Testing second-order perturbation theory for a three-term power-law potential on the half-line

(a) A particle on the half-line x > 0, with ψ(0) = 0, has H = −d²/dx² + V with V = x²/3 + x/5 − 4/x (ħ²/2m = 1). E₀ is its lowest energy. Let C be the energy through second order in P = x²/3 + x/5. First order is too high and the second-order term is negative, which suggests E₀ ≥ C. Prove or refute this.
(b) As in (a), with V = x²/3 + x − 4/x and P = x²/3 + x.

Bounds are rounded outwards (lower ones down, upper ones up), energy variances are rounded up, and in the proof C is rounded towards E₀. Gaps and percentages come from the rounded numbers as printed.

(a) Writing ψ = xf(x) makes f a radial function in 3 dimensions, with ∇²f = f″ + 2f′/x and weight x².

Without P the state is φ = e^(−2x), at energy −4. Averaging over the normalized φ², ⟨xⁿ⁺¹⟩/⟨xⁿ⟩ = (n + 3)/4, so ⟨x⟩ = 3/4, ⟨x²⟩ = 3/4, ⟨x³⟩ = 15/16, ⟨x⁴⟩ = 45/32 and ⟨x⁵⟩ = 315/128. Then the first order is ⟨x²/3 + x/5⟩ = 1/4 + 3/20 = 2/5. The correction gφ solves −∇²g + 4g′ = −x²/3 − x/5 + 2/5, and matching powers gives g = −x³/36 − x²/15. The second order is
  ⟨g(P − 2/5)⟩ = ⟨−x⁵/108 − x⁴/36 − x³/450 + 2x²/75⟩ = −35/1536 − 5/128 − 1/480 + 1/50 = −1687/38400
so C = −4 + 2/5 − 1687/38400 < −3.6439.

Let E₁ be the next level. The Coulomb potential V₀ = −6/x has levels eₙ = −9/(n + 1)². Since
  x(V − V₀ − 104/45) = x³/3 + x²/5 − 104x/45 + 2 = (x − 4/3)²(x/3 + 49/45) + 26/405 ≥ 0
min–max gives E₁ ≥ −9/4 + 104/45 = 11/180 > 0. If E₁ ≥ ρ, then (H − E₀)(H − ρ) ≥ 0, so a state of mean energy η < ρ and variance σ² gives Temple's bounds η − σ²/(ρ − η) ≤ E₀ ≤ η.

For f = (1 + x/2)φ with φ = e^(−5x/2), (H + 4)f = (x³/6 + 13x²/30 − 37x/40 + 3/4)φ. Averaging over the normalized φ², ⟨xⁿ⁺¹⟩/⟨xⁿ⟩ = (n + 3)/5, so ⟨x⟩ = 3/5, ⟨x²⟩ = 12/25, ⟨x³⟩ = 12/25, ⟨x⁴⟩ = 72/125, ⟨x⁵⟩ = 504/625 and ⟨x⁶⟩ = 4032/3125. Then
  ‖f‖² = ⟨x²/4 + x + 1⟩ = 3/25 + 3/5 + 1 = 43/25
  (f, (H + 4)f) = ⟨x⁴/12 + 23x³/60 − 7x²/240 − 11x/20 + 3/4⟩ = 6/125 + 23/125 − 7/500 − 33/100 + 3/4 = 319/500
  ‖(H + 4)f‖² = ⟨x⁶/36 + 13x⁵/90 − 217x⁴/1800 − 331x³/600 + 2409x²/1600 − 111x/80 + 9/16⟩ = 112/3125 + 364/3125 − 217/3125 − 331/1250 + 7227/10000 − 333/400 + 9/16 = 13539/50000
so η = −4 + (319/500)/(43/25) = −3121/860 and σ² = (13539/50000)/(43/25) − (319/860)² < 0.0199. Thus E₀ ≥ −3121/860 − 0.0199/(3121/860) > −3.6346. That exceeds C, so the claim is true here.

So −3.6346 ≤ E₀ ≤ −3.6290, a gap of 0.12% of the kinetic energy (4.53). Numerically (uncertified) E₀ ≈ −3.63157. On the same scale the lower bound misses it by 0.067%, and the upper by 0.057%. C ≈ −3.64393 lies below the numerical E₀ by 0.27% of that scale.

(b) Without P the state is φ = e^(−2x), at energy −4. Averaging over the normalized φ², ⟨xⁿ⁺¹⟩/⟨xⁿ⟩ = (n + 3)/4, so ⟨x⟩ = 3/4, ⟨x²⟩ = 3/4, ⟨x³⟩ = 15/16, ⟨x⁴⟩ = 45/32 and ⟨x⁵⟩ = 315/128. Then the first order is ⟨x²/3 + x⟩ = 1/4 + 3/4 = 1. The correction gφ solves −∇²g + 4g′ = −x²/3 − x + 1, and matching powers gives g = −x³/36 − x²/6. The second order is
  ⟨g(P − 1)⟩ = ⟨−x⁵/108 − x⁴/12 − 5x³/36 + x²/6⟩ = −35/1536 − 15/128 − 25/192 + 1/8 = −223/1536
so C = −4 + 1 − 223/1536 = −4831/1536 < −3.1451.

For real W(x), integrating ‖f′ + Wf‖² by parts gives H = A†A + U, with A = d/dx + W and U = V + div W − W², where div W = W′ + 2W/x (it is enough to treat f that vanish near x = 0). As A†A ≥ 0, E₀ ≥ inf U, and a number lies under U if the difference can be written with no negative term. With W = bx + a, U = (1/3 − b²)x² + (1 − 2ab)x + 3b − a² + (2a − 4)/x, and inf U is largest near a = 2.00 and b = 0.327. For W = x/3 + 2,
  div W = 1 + 4/x and W² = x²/9 + 4x/3 + 4
  U = 2x²/9 − x/3 − 3
  U + 25/8 = 2x²/9 − x/3 + 1/8 = (2/9)(x − 3/4)² ≥ 0
so E₀ ≥ −25/8 = −3.125. That exceeds C, so the claim is true here.

Upper bound. The mean energy of any trial state is at least E₀. The state f = e^(−ax) has ⟨xⁿ⁺¹⟩/⟨xⁿ⟩ = (n + 3)/(2a), and kinetic energy a². So ⟨H⟩ = a² + 1/a² + 3/(2a) − 4a, which has a minimum near a = 2.24, and a = 9/4 gives E₀ ≤ 81/16 + 16/81 + 2/3 − 9 = −3983/1296 < −3.0733.

A more flexible state does better. Take f = (1 + 15x/16)φ with φ = e^(−45x/16), so that f′/φ = −675x/256 − 15/8. Averaging over the normalized φ², ⟨xⁿ⁺¹⟩/⟨xⁿ⟩ = 8(n + 3)/45, so ⟨1/x⟩ = 45/16, ⟨x⟩ = 8/15, ⟨x²⟩ = 256/675, ⟨x³⟩ = 2048/6075 and ⟨x⁴⟩ = 32768/91125. Then
  norm = ⟨225x²/256 + 15x/8 + 1⟩ = 1/3 + 1 + 1 = 7/3
  kinetic = ⟨455625x²/65536 + 10125x/1024 + 225/64⟩ = 675/256 + 675/128 + 225/64 = 2925/256
  potential = ⟨75x⁴/256 + 385x³/256 + 53x²/24 − 161x/64 − 15/2 − 4/x⟩ = 128/1215 + 616/1215 + 1696/2025 − 161/120 − 15/2 − 45/4 = −301997/16200
and E₀ ≤ (2925/256 − 301997/16200)/(7/3) < −3.0925.

So −3.1250 ≤ E₀ ≤ −3.0925, a gap of 0.66% of the kinetic energy (4.96). Numerically (uncertified) E₀ ≈ −3.09477. On the same scale the lower bound misses it by 0.61%, and the upper bounds −3.0733 and −3.0925 by 0.43% and 0.046%. C ≈ −3.14518 lies below the numerical E₀ by 1.0% of that scale.